Ground-state bootstrap of two coupled Kerr oscillators with two-photon driving

Bosonic modes a and b have, with no cut-off on the number of quanta,
  H = a†²a² + 2a†a − 0.5(a†² + a²) + b†²b² + 2b†b − 0.5(b†² + b²) − (a†b + b†a).
Bound its lowest eigenvalue E₀ on both sides.

Bounds, including derived ones, are rounded outwards (lower ones down, upper ones up). Widths and growth factors come from the printed numbers, and keep two significant digits.

Means are taken in a ground state, averaged over (a, b) → (−a, −b), (a, b) → (b, a) and complex conjugation, so they are real. The equations of motion are
  [a, H] = 2a†a² − a† + 2a − b
  [b, H] = 2b†b² − a − b† + 2b
Stationarity, ⟨[O, H]⟩ = 0, gives
  O = a²: 4⟨a†a³⟩ + 6⟨a²⟩ − 2⟨a†a⟩ − 2⟨ab⟩ − 1 = 0
  O = ab: 2⟨a†a²b⟩ + 2⟨b†ab²⟩ − ⟨a²⟩ + 4⟨ab⟩ − 2⟨b†a⟩ − ⟨b²⟩ = 0
  O = b²: 4⟨b†b³⟩ − 2⟨ab⟩ + 6⟨b²⟩ − 2⟨b†b⟩ − 1 = 0
No operator lowers the ground energy, so ⟨O†[H, O]⟩ ≥ 0:
  O = a: −2⟨a†²a²⟩ + ⟨a²⟩ − 2⟨a†a⟩ + ⟨b†a⟩ ≥ 0
  O = a†: 2⟨a†²a²⟩ − ⟨a²⟩ + 6⟨a†a⟩ − ⟨b†a⟩ + 2 ≥ 0
  O = a†a: 2⟨a²⟩ + ⟨b†a⟩ ≥ 0
  O = a†b: 2⟨a†²b†a²b⟩ − 2⟨a†b†²ab²⟩ + ⟨a†b†a²⟩ − ⟨b†a²b⟩ + ⟨a†ab²⟩ + 4⟨a†b†ab⟩ − ⟨b†²ab⟩ − 2⟨b†²b²⟩ + ⟨b†a⟩ + ⟨b²⟩ ≥ 0

For a short certificate, H equals −0.213 + Σ v†Gv, where the positive pivots of G's Gaussian elimination show that it is a sum of squares:
  v = (b², a², 1), G = [1, 0, −0.2184; 0, 1, −0.2184; −0.2184, −0.2184, 0.0989], pivots ≈ 1.0, 1.0, 0.0035
    v†Gv = a†²a² + b†²b² − 0.2184(a†² + a²) − 0.2184(b†² + b²) + 0.0989
  v = (b, a, b†, a†), G = [1.94295, −1.03, −0.2816, 0; −1.03, 1.94295, 0, −0.2816; −0.2816, 0, 0.05705, 0.03; 0, −0.2816, 0.03, 0.05705], pivots ≈ 1.9, 1.4, 2.8×10⁻⁴, 2.5×10⁻⁴
    v†Gv = −0.2816(a†² + a²) + 2a†a − (a†b + b†a) − 0.2816(b†² + b²) + 2b†b + 0.1141
So E₀ ≥ −0.213.

By themselves, squares O†O with O above degree 2 add nothing, since their leading terms can't cancel. They count in the rows that impose both ⟨O†O⟩ ≥ 0 and ⟨O†[H, O]⟩ ≥ 0. The table has the least and greatest ⟨H⟩ that the constraints allow, for all O up to a degree, from exactly checked semidefinite duals. The width between them is relative to 0.205, the best upper bound's gain over the best coherent state, whose energy is about 0.

constraints | free moments | lower | upper | width | seconds
squares only | 15 | −0.2090 | none | — | 0.03
both, degree 2 | 21 | −0.2088 | −0.185 | 0.12 | 0.07
both, degree 3 | 44 | −0.20498481 | −0.2049762 | 4.2×10⁻⁵ | 0.2
both, degree 4 | 78 | −0.204984589 | −0.204984588 | 4.9×10⁻⁹ | 1

A trial state with 30 oscillator states a mode gives E₀ ≤ −0.204984588. With constraints left out at degree 3, each bound's distance from the opposite end of the best interval, [−0.204984589, −0.204984588], grows by the factor in brackets:

restriction | lower | upper
O above degree 2 only annihilates | −0.20578 (×3600) | −0.187 (×2100)
O above degree 2 has at most one creation operator | −0.2049891 (×20) | −0.187 (×2100)
no O above degree 2 mixes modes | −0.205073 (×400) | −0.2033 (×200)
⟨O†[H, O]⟩ ≥ 0 only to degree 2, stationarity kept | −0.20498481 (×1.0) | −0.187 (×2100)
⟨O†O⟩ only to degree 2 | −0.2077 (×12000) | −0.20477 (×26)

With ⟨H⟩ at most the trial state's energy, the constraints bound other means, beside uncertified values.

mean of | certified at degree 3 | an optimum with squares only
a†a | [0.05346, 0.05347] | 0.057
a†²a² | [0.04479, 0.04480] | 0.048
a†² + a² | [0.42021, 0.42023] | 0.44
a†b + b†a | [0.08820, 0.08822] | 0.096
a†b† + ab | [0.22774, 0.22776] | 0.25
a†b†ab | [0.01450, 0.01451] | 0.019

The vacuum gives E₀ ≤ 0. On the Fock states |0, 0⟩, |0, 2⟩, |1, 1⟩, |2, 0⟩, |2, 2⟩,
  H = [0, −0.5√2, 0, −0.5√2, 0; −0.5√2, 6, −√2, 0, −0.5√2; 0, −√2, 4, −√2, 0; −0.5√2, 0, −√2, 6, −0.5√2; 0, −0.5√2, 0, −0.5√2, 12],
and the vector (1, 0.14, 0.09, 0.14, 0.02) gives E₀ ≤ −0.193. The ratio ⟨a†²a²⟩/⟨a†a⟩² is in [15.6660, 15.6755], so the quanta are bunched. The variance of i(a† − a) is in [0.6866, 0.6868], below the vacuum's 1. The covariance of a†a and b†b is positive, in [0.01164, 0.01166].